Ising model on the strained honeycomb lattice, with J₁, J₂, J₃, Y and h

The infinite strained honeycomb lattice has sites (0,0), (0,2), repeated with periods (1,3) and (−1,3), with metric R² = 4x² + y². Each site has a spin σ = ±1, and H = Σ J σᵢσⱼ + Σ Y σᵢσⱼσₖσₗ − Σ h σᵢ, counting each pair once, with couplings labelled by symmetry class. Y acts on every image of the 4-site cluster (1,−1), (0,0), (0,2), (1,3) (1 per site).

class | R² | example | pairs per site
1 | 4 | (0,0) to (0,2) | 1/2
2 | 5 | (1,−1) to (0,0) | 1
3 | 13 | (0,0) to (1,3) | 2

Bound the ground-state energy per site, E₀, for (J₁, J₂, J₃, Y, h) = (3, 2, 1, 1, 6), (−10, 2, 1, 2, 10) and (−4, 3, 2, 1, 1).

With spatial averages M = ⟨σ⟩, C = ⟨σᵢσⱼ⟩ and U = ⟨σᵢσⱼσₖσₗ⟩, the energy per site is E = (1/2)J₁C₁ + J₂C₂ + 2J₃C₃ + YU − hM. An inequality that holds in every state of a small cluster can be averaged over all the cluster's symmetry images. That makes it a linear constraint on these moments in any configuration, periodic or not. Below, a, b, c, … are the values on a cluster's sites, in order, and brackets give the classes of their pairs. Each step adds a constraint that the last optimum violates, and minimizes E again. The steps were picked from a wider search, with the final certificate known.

For (3, 2, 1, 1, 6), E = −6M + (3/2)C₁ + 2C₂ + 2C₃ + U. Term by term, E ≥ −25/2 at the moments (M, C₁, C₂, C₃, U) = (1, −1, −1, −1, −1).
On the pair a (0,0), b (1,3) [in class 3], L₁ = ⟨(1−a)(1−b)⟩ = 1 − 2M + C₃ ≥ 0. It was −2 at the last optimum; now linear programming gives E ≥ −17/2 at (1, −1, −1, 1, −1).
On (0,0), (0,2) [in class 1], L₂ = ⟨(1−a)(1−b)⟩ = 1 − 2M + C₁ ≥ 0. It was −2; now E ≥ −13/2 at (0, −1, −1, −1, −1).
On the triangle a (1,−1), b (0,0), c (0,2) [bc in class 1; ab in 2; ac in 3], ⟨(a+b+c)²⟩ = 3 + 2C₁ + 2C₂ + 2C₃ ≥ 1, as the sum is odd, so L₃ = 1 + C₁ + C₂ + C₃ ≥ 0. It was −2; now E ≥ −6 at (1/2, 0, −1, 0, −1).
On (1,−1), (0,0) [in class 2], L₄ = ⟨(1−a)(1−b)⟩ = 1 − 2M + C₂ ≥ 0. It was −1; now E ≥ −29/6 at (1/3, −1/3, −1/3, −1/3, −1).
On a (1,−1), b (0,0), c (0,2), d (1,3), add these lines, whose means follow the arrows:
  ac + bd → 2C₃
  abcd → U
Over 2⁴ states the least sum is −1, so L₅ = 1 + 2C₃ + U ≥ 0. It was −2/3; now E ≥ −17/4 at (1/4, −1/2, −1/2, 0, −1).
On the sites of L₅, add:
  ab + cd → 2C₂
  abcd → U
Over 2⁴ states the least sum is −1, so L₆ = 1 + 2C₂ + U ≥ 0. It was −1; now E ≥ −25/6 at (1/3, −1/3, −1/3, −1/3, −1/3).
The certificate is E + 25/6 = (5/3)L₁ + (4/3)L₂ + (1/6)L₃ + (1/12)L₅ + (11/12)L₆, in which no term is negative. From above, a search of periodic cells suggests σ = −1 only where y ≡ 0, 5 mod 9 (6-site cell). Per cell 2 of 3, 4 of 6 and 8 of 12 pairs are antiparallel, which matches the optimum, so E₀ = −25/6.
Relative to the ordering energy (a uniformly random configuration’s energy minus this one’s), 25/6, the gap went 200%, 104%, 56%, 44%, 16%, 2.0%, 0, and dropping one constraint reopens it to 32% (L₂), 8.0% (L₃), 2.0% (L₅) or 2.0% (L₆). Dropping just L₁ costs nothing. For general couplings the multipliers are (J₂ + 2J₃ + h − J₁ − 2Y)/3 on L₁, (2J₁ − 2J₂ − 4J₃ + 4Y + h)/6 on L₂, (J₁ + 2J₂ + 4J₃ − 4Y − h)/6 on L₃, (J₁ − 4J₂ + 4J₃ + 8Y − h)/12 on L₅ and (4J₂ + 4Y + h − J₁ − 4J₃)/12 on L₆. Varying J₂ alone, the proof holds for 3/2 ≤ J₂ ≤ 9/4. Below 3/2 the structure is beaten by σ = −1 only where y ≡ 2 mod 6 (4-site cell), with moments (1/2, 0, 0, 0, −1).

For (−10, 2, 1, 2, 10), E = −10M − 5C₁ + 2C₂ + 2C₃ + 2U. With L₁ to L₆, E ≥ −13 at (1, 1, 1, 1, −1).
On the sites of L₅, add:
  −(a + d) → −2M
  −bc → −C₁
  −(ab + cd) → −2C₂
  ac + bd → 2C₃
  abcd → U
Over 2⁴ states the least sum is −2, so L₇ = 2 − 2M − C₁ − 2C₂ + 2C₃ + U ≥ 0. It was −2; now E ≥ −11 at (2/3, 1, 1/3, 1, −1).
On the sites of L₃, (a+b−c)² ≥ 1 gives L₈ = 1 − C₁ + C₂ − C₃ ≥ 0. It was −2/3; now E ≥ −31/3 at (1/3, 1, −1/3, −1/3, −1/3).
The certificate is E + 31/3 = (10/3)L₄ + (1/3)L₅ + (5/3)L₇ + 2L₈ + (4/3)(1 − C₁). Take σ = −1 only where y ≡ 0, 2 mod 9 (6-site cell). Per cell 0 of 3, 4 of 6 and 8 of 12 pairs are antiparallel, which matches the optimum, so E₀ = −31/3.
Relative to the ordering energy, 31/3, the gap went 26%, 6.5%, 0, and dropping one constraint reopens it to 6.5% (L₄), 26% (L₇) or 6.5% (L₈). Dropping just L₅ costs nothing. As C₂ = −1/3 + (1/3)L₄ + (1/3)L₅ − (1/3)L₇ + (1/3)(1 − C₁), any configuration within ε of E₀ has −1/3 − (1/5)ε ≤ C₂ ≤ −1/3 + ε.

For (−4, 3, 2, 1, 1), E = −M − 2C₁ + 3C₂ + 4C₃ + U. With L₁ to L₈, E ≥ −8 at (0, 1, −1, −1, 1).
The certificate is E + 8 = (1/2)L₁ + L₅ + 2(1 − C₁) + 3(1 + C₂) + (3/2)(1 + C₃). Take σ = −1 only where x ≡ 0 mod 2 (4-site cell). Per cell 0 of 2, 4 of 4 and 8 of 8 pairs are antiparallel, which matches the optimum, so E₀ = −8.
The simpler choice of σ = −1 only where y ≡ 0 mod 3 (2-site cell) has moments (0, −1, −1, 1, 1), so the certificate's nonzero terms are L₁ = 2, L₅ = 4, 1 − C₁ = 2 and 1 + C₃ = 2, and it lies (1/2)·2 + 4 + 2·2 + (3/2)·2 = 12 above the lower bound.

The searches whose results were kept took 0.5 s.